Quantum bond vibrations in a C₁₉H₁₃⁻ skeleton with one five-membered ring, two six-membered rings and one eight-membered ring

In a Su–Schrieffer–Heeger model without Coulomb terms, 20 π electrons in all, each of spin ½, move on 19 carbon atoms, bonded along 1–2–3–4–5–6–7–8–9–10–11–12–1, 4–11, 5–16–15–14–13–6, 13–19–18–17–14. The one-electron matrix h has −t on each of the 22 bonds, and each t is the coordinate of its own untruncated oscillator, with the potential (t − 1)²/κ and the quantum ω. In units of an unstrained bond's hopping, κ = 0.4 and ω = 0.2. Enclose the ground energy E, counted from the free oscillators' zero-point energy.

Bounds are rounded outwards (lower ones down, upper ones up), and both terms of a bond's energy are rounded so as to lower it. The tables' gaps come from the printed numbers.

At t = 1, det(x + h) = (x − 1)(x + 1)(x¹⁷ − 21x¹⁵ + 179x¹³ − 2x¹² − 802x¹¹ + 28x¹⁰ + 2039x⁹ − 146x⁸ − 2943x⁷ + 356x⁶ + 2249x⁵ − 406x⁴ − 743x³ + 176x² + 50x − 6). The occupied Hückel levels are −2.485, −2.196, −1.749, −1.658, −1.379, −1.180, −1.000, −0.674, −0.523, −0.100, which before rounding give −25.887. A Lewis structure that doubles 2–3, 4–5, 6–13, 7–8, 9–10, 11–12, 14–17, 15–16, 18–19, at t = 1.4, gives E ≤ −9·2.4 = −21.6.

At any geometry the electrons' energy is at least −tr|X| + μ, with X = h − μ, and tr|X| ≤ tr(A + XA⁻¹X)/2 for every matrix A > 0. That is quadratic in the t's, so H lies above a set of softened harmonic oscillators. For μ = 0 and a diagonal A, each atom adds −A/2. A bond gains −ct², with c the mean of 1/A on its two atoms, and its ground energy is −c/(1 − κc) + (ω/2)(√(1 − κc) − 1).
A = 1.9, as in McClelland's bound, gives E ≥ −19·0.95 − 22(0.6667 + 0.0112) = −32.9638. Better, take A = 1.8 on the 13 atoms with two bonds and 2.2 on the six atoms with three bonds:
nine bonds of type 2–2: c = 5/9, 1 − κc = 7/9, energy −0.7143 − 0.0119
eight bonds of type 2–3: c = 50/99, 1 − κc = 79/99, energy −0.633 − 0.0107
five bonds of type 3–3: c = 5/11, 1 − κc = 9/11, energy −0.5556 − 0.0096
So E ≥ −(13·1.8 + 6·2.2)/2 − 9·0.7262 − 8·0.6437 − 5·0.5652 = −32.8114.

From above, relaxing the bonds to t = 1 + κp, with p the bond order, moves the levels to −3.03, −2.71, −2.19, −2.05, −1.71, −1.47, −1.25, −0.84, −0.69, −0.20, at an elastic cost of 3.197. From the unrounded levels, that determinant gives E ≤ −29.065, and mixing in states with one phonon and one electron–hole pair gives E ≤ −29.154 (50 ms). The unrounded levels' HOMO–LUMO gap goes from 0.345 to 0.612. The tables give upper minus lower bound relative to the upper bound's gain over Hückel, here 3.267. The choice A = |X|, with μ at the Fermi level, makes the inequality exact at one geometry. At the relaxed one its diagonal is 1.67, 1.66, 1.64, 1.89, 1.87, 1.87, 1.56, 1.60, 1.62, 1.54, 1.93, 1.63, 1.92, 1.94, 1.59, 1.64, 1.56, 1.67, 1.57. The first two rows are worked above, and each later bound is a separate certificate with a full matrix A.
A | E ≥ | gap
a number | −32.9638 | 117%
by number of bonds | −32.8114 | 112%
|X| with every t ≈ 1.24 | −29.944 | 24%
|X| at the relaxed geometry | −29.510 | 11%
optimized (40 ms) | −29.488 | 10%

At the relaxed geometry the comparison potential touches the true one and is convex, so for classical nuclei that geometry is the global minimum (to 10⁻⁶ in energy). The optimized A leaves frequencies of 0.67 to 0.90 times ω. Against the determinant it loses 0.423, 4.4% of that in the potential's minimum and 95.6% in zero-point energy, while the phonon admixture gains 0.089. Uncertified:
bonds | Hückel p | relaxed t | mean t in the lower bound
1–2 | 0.67 | 1.27 | 1.26
1–12, 2–3 | 0.64 | 1.26 | 1.26
3–4 | 0.65 | 1.26 | 1.25
4–5 | 0.34 | 1.13 | 1.14
4–11, 14–17 | 0.56 | 1.23 | 1.22
5–6 | 0.60 | 1.25 | 1.23
5–16 | 0.60 | 1.23 | 1.23
6–7 | 0.43 | 1.16 | 1.18
6–13 | 0.52 | 1.21 | 1.20
7–8 | 0.79 | 1.33 | 1.31
8–9 | 0.47 | 1.17 | 1.19
9–10 | 0.80 | 1.34 | 1.31
10–11 | 0.40 | 1.14 | 1.16
11–12 | 0.63 | 1.26 | 1.25
13–14 | 0.47 | 1.19 | 1.19
13–19 | 0.58 | 1.23 | 1.23
14–15 | 0.56 | 1.22 | 1.22
15–16 | 0.70 | 1.29 | 1.28
17–18 | 0.66 | 1.26 | 1.26
18–19 | 0.65 | 1.26 | 1.26

one change | range of relaxed t | E ≥, relaxed A | E ≥, optimized A | E ≤ | gap
ω = 0.03 | as above | −29.133 | −29.132 | −29.080 | 1.6%
ω = 0.3 | as above | −29.732 | −29.686 | −29.193 | 15%
ω = 0.5 | as above | −30.177 | −30.064 | −29.260 | 24%
ω = 1 | as above | −31.287 | −30.935 | −29.393 | 44%
κ = 0.1 | 1.03 to 1.08 | −26.811 | −26.807 | −26.705 | 12%
κ = 0.2 | 1.07 to 1.17 | −27.721 | −27.710 | −27.522 | 11%
κ = 0.3 | 1.10 to 1.25 | −28.619 | −28.603 | −28.338 | 11%
κ = 1.2 | 1.34 to 2.08 | −36.499 | −36.449 | −35.712 | 7.5%
κ = 1.5 | 1.40 to 2.38 | unstable | −39.039 | −38.189 | 6.9%